Shooting with a truncated series for a quadratic-plus-quartic potential on the line

(a) A particle on the line has H = −d²/dx² + V with V = x⁴/20 + x²/2 (ħ²/2m = 1). E₀ is its lowest energy among odd states. Enclose E₀ with a few terms of a Taylor series.
(b) As in (a), with V = x⁴/2 + x²/2.
(c) As in (a), with V = x⁴ + x²/2.

Bounds are rounded outwards (lower ones down, upper ones up). Gaps and percentages come from the rounded numbers as printed.

(a) Writing ψ = xf(|x|) makes f a radial function in 3 dimensions, with ∇²f = f″ + 2f′/x and weight x². Below, x stands for |x|.

Solve (H − E)Pφ = 0 by a series P = Σcₙxⁿ with c₀ = 1, and cut it off, leaving (H − E)Pφ = Rφ. If P > 0 and R ≥ 0, Barta's inequality gives E₀ ≥ E. If R ≤ 0 up to a first zero of P, then Pφ cut off there is a trial state, and E₀ ≤ E.

With E = 7/3 and φ = e^(−x²/2), n(n + 1)cₙ = (2n − 10/3)cₙ₋₂ − (1/2)cₙ₋₄ + (1/20)cₙ₋₆. So c₂ = (2/3)/6 = 1/9 and c₄ = (14/27 − 1/2)/20 = 1/1080. Stopping there,
  P = x⁴/1080 + x²/9 + 1 > 0
  R = x⁸/21600 + 11x⁶/2160 + x⁴/405 ≥ 0
so E₀ ≥ 7/3 > 2.333.

With E = 5/2 and φ = e^(−x²/2), n(n + 1)cₙ = (2n − 7/2)cₙ₋₂ − (1/2)cₙ₋₄ + (1/20)cₙ₋₆. So c₂ = (1/2)/6 = 1/12 and c₄ = (3/8 − 1/2)/20 = −1/160. Stopping there,
  P(6) = 1 + 3 − 81/10 < 0
  −R = x⁸/3200 − 7x⁶/960 + 43x⁴/960 = (1/3200)x⁴(x² − 35/3)² + 13x⁴/5760 ≥ 0 up to x = 6
so E₀ ≤ 5/2 = 2.5.

So 2.333 ≤ E₀ ≤ 2.500, a gap of 6.9% of the height above the bottom of the well. Numerically (uncertified) E₀ ≈ 2.4106. On the same scale the lower bound misses it by 3.2%, and the upper by 3.7%.

(b) With E = 17/5 and φ = e^(−x²), n(n + 1)cₙ = (4n − 27/5)cₙ₋₂ − (7/2)cₙ₋₄ + (1/2)cₙ₋₆. So c₂ = (13/5)/6 = 13/30 and c₄ = (689/150 − 7/2)/20 = 41/750. Stopping there,
  P = 41x⁴/750 + 13x²/30 + 1 > 0
  R = 41x⁸/1500 + 19x⁶/750 + x⁴/7500 ≥ 0
so E₀ ≥ 17/5 = 3.4.

With E = 11/3 and φ = e^(−x²), n(n + 1)cₙ = (4n − 17/3)cₙ₋₂ − (7/2)cₙ₋₄ + (1/2)cₙ₋₆. So c₂ = (7/3)/6 = 7/18, c₄ = (217/54 − 7/2)/20 = 7/270 and c₆ = (77/162 − 49/36 + 1/2)/42 = −125/13608. Stopping there,
  P(4) = 1 + 56/9 + 896/135 − 64000/1701 < 0
  −R = 125x¹⁰/27216 − 877x⁸/19440 + 28207x⁶/204120 = (125/27216)x⁶(x² − 5)² + 37x⁸/45360 + 9539x⁶/408240 ≥ 0 up to x = 4
so E₀ ≤ 11/3 < 3.667.

So 3.400 ≤ E₀ ≤ 3.667, a gap of 7.5% of the height above the bottom of the well. Numerically (uncertified) E₀ ≈ 3.5571. On the same scale the lower bound misses it by 4.4%, and the upper by 3.1%.

(c) With E = 4 and φ = e^(−x²/2), n(n + 1)cₙ = (2n − 5)cₙ₋₂ − (1/2)cₙ₋₄ + cₙ₋₆. So c₂ = (−1)/6 = −1/6, c₄ = (−1/2 − 1/2)/20 = −1/20 and c₆ = (−7/20 + 1/12 + 1)/42 = 11/630. Stopping there,
  P = 11x⁶/630 − x⁴/20 − x²/6 + 1 = (x² − 4)²(11x²/630 + 1/16) + 137x⁴/5040 + 17x²/315 > 0
  R = 11x¹⁰/630 − 37x⁸/630 + 127x⁶/2520 = (11/630)x⁶(x² − 37/22)² + x⁶/990 ≥ 0
so E₀ ≥ 4.

With E = 23/5 and φ = e^(−x²), n(n + 1)cₙ = (4n − 33/5)cₙ₋₂ − (7/2)cₙ₋₄ + cₙ₋₆. So c₂ = (7/5)/6 = 7/30 and c₄ = (329/150 − 7/2)/20 = −49/750. Stopping there,
  P(3) = 1 + 21/10 − 1323/250 < 0
  −R = 49x⁸/750 − 231x⁶/500 + 7151x⁴/7500 = (49/750)x⁴(x² − 99/28)² + 8203x⁴/60000 ≥ 0 up to x = 3
so E₀ ≤ 23/5 = 4.6.

So 4.00 ≤ E₀ ≤ 4.60, a gap of 14% of the height above the bottom of the well. Numerically (uncertified) E₀ ≈ 4.237. On the same scale the lower bound misses it by 5.6%, and the upper by 8.6%.